Projector identities for a valence-bond solid on a triangle with a tail

H is a sum over bonds i–j of polynomials in x = Sᵢ·Sⱼ (ħ = 1). Enclose its lowest eigenvalue E₀ for
  (a) spins 1, 1, 3/2, 1/2, with x² + 5x on 1–2; 2x² + 9x on 1–3, 2–3; 4x on 3–4
  (b) spins 1, 1, 3/2, 1/2, with x² + 5x on 1–2; 2x² + 6x on 1–3, 2–3; 4x on 3–4
  (c) spins 1, 1, 5/2, 3/2, with x² + 3x on 1–2; 2x² + 8x on 1–3, 2–3; 4x on 3–4

(a) On a bond of total spin S, x = [S(S+1) − sᵢ(sᵢ+1) − sⱼ(sⱼ+1)]/2, which gives each term's whole spectrum:
bonds | S | x | term
1–2 | 0, 1, 2 | −2, −1, 1 | −6, −4, 6
1–3, 2–3 | 1/2, 3/2, 5/2 | −5/2, −1, 3/2 | −10, −7, 18
3–4 | 1, 2 | −5/4, 3/4 | −5, 3
The least values give E₀ ≥ −6 + 2·(−10) − 5 = −31.

Following Affleck, Kennedy, Lieb and Tasaki, split each spin s into 2s spins ½, put m singlets on each bond, and symmetrize each site. A bond then has S ≤ sᵢ + sⱼ − m. Expanding this state in coherent states shows that its ⟨x⟩ is (sᵢ + 1)(sⱼ + 1) times the mean of Ωᵢ·Ωⱼ for unit vectors with the weight Π(1 − Ωᵢ·Ωⱼ)ᵐ. On a bond in no loop, that mean is −m/(m + 2). On a loop of L single bonds it is (u + uᴸ⁻¹)/(1 + 3uᴸ), with u = −1/3. In the valence-bond state,
  1–2: m = 1 and S ≤ 1, so (x + 2)(x + 1) = x² + 3x + 2 vanishes and the term is −2 + 2x, with ⟨x⟩ = 2·2·(−1/4) = −1
  1–3, 2–3: m = 1 and S ≤ 3/2, so (2x + 5)(x + 1) = 2x² + 7x + 5 vanishes and the term is −5 + 2x, with ⟨x⟩ = 2·(5/2)·(−1/4) = −5/4
  3–4: m = 1 and S ≤ 1, so x = −5/4 and the term is −5
This gives ⟨H⟩ = −4 + 2·(−15/2) − 5 = −24.

Hence −31 ≤ E₀ ≤ −24, a gap of 32% of the combined range of the leftover multiples of x (22). Numerically (uncertified) E₀ ≈ −24.0000, so the lower bound has all of the slack.

(b) The spectra are
bonds | S | x | term
1–2 | 0, 1, 2 | −2, −1, 1 | −6, −4, 6
1–3, 2–3 | 1/2, 3/2, 5/2 | −5/2, −1, 3/2 | −5/2, −4, 27/2
3–4 | 1, 2 | −5/4, 3/4 | −5, 3
The least values give E₀ ≥ −6 + 2·(−4) − 5 = −19.

In the valence-bond state,
  1–2: m = 1 and S ≤ 1, so (x + 2)(x + 1) = x² + 3x + 2 vanishes and the term is −2 + 2x, with ⟨x⟩ = 2·2·(−1/4) = −1
  1–3, 2–3: m = 1 and S ≤ 3/2, so (2x + 5)(x + 1) = 2x² + 7x + 5 vanishes and the term is −5 − x, with ⟨x⟩ = 2·(5/2)·(−1/4) = −5/4
  3–4: m = 1 and S ≤ 1, so x = −5/4 and the term is −5
This gives ⟨H⟩ = −4 + 2·(−15/4) − 5 = −33/2 = −16.5.

Hence −19 ≤ E₀ ≤ −16.5, a gap of 18% of the combined range of the leftover multiples of x (14). Numerically E₀ ≈ −16.5000, so the lower bound has all of the slack.

(c) The spectra are
bonds | S | x | term
1–2 | 0, 1, 2 | −2, −1, 1 | −2, −2, 4
1–3, 2–3 | 3/2, 5/2, 7/2 | −7/2, −1, 5/2 | −7/2, −6, 65/2
3–4 | 1, 2, 3, 4 | −21/4, −13/4, −1/4, 15/4 | −21, −13, −1, 15
The least values give E₀ ≥ −2 + 2·(−6) − 21 = −35.

In the valence-bond state,
  1–2: m = 1 and S ≤ 1, so (x + 2)(x + 1) = x² + 3x + 2 vanishes and the term is −2
  1–3, 2–3: m = 1 and S ≤ 5/2, so (2x + 7)(x + 1) = 2x² + 9x + 7 vanishes and the term is −7 − x, with ⟨x⟩ = 2·(7/2)·(−1/4) = −7/4
  3–4: m = 3 and S ≤ 1, so x = −21/4 and the term is −21
This gives ⟨H⟩ = −2 + 2·(−21/4) − 21 = −67/2 = −33.5.

Hence −35 ≤ E₀ ≤ −33.5, a gap of 13% of the combined range of the leftover multiples of x (12). Numerically E₀ ≈ −33.5000, so the lower bound has all of the slack.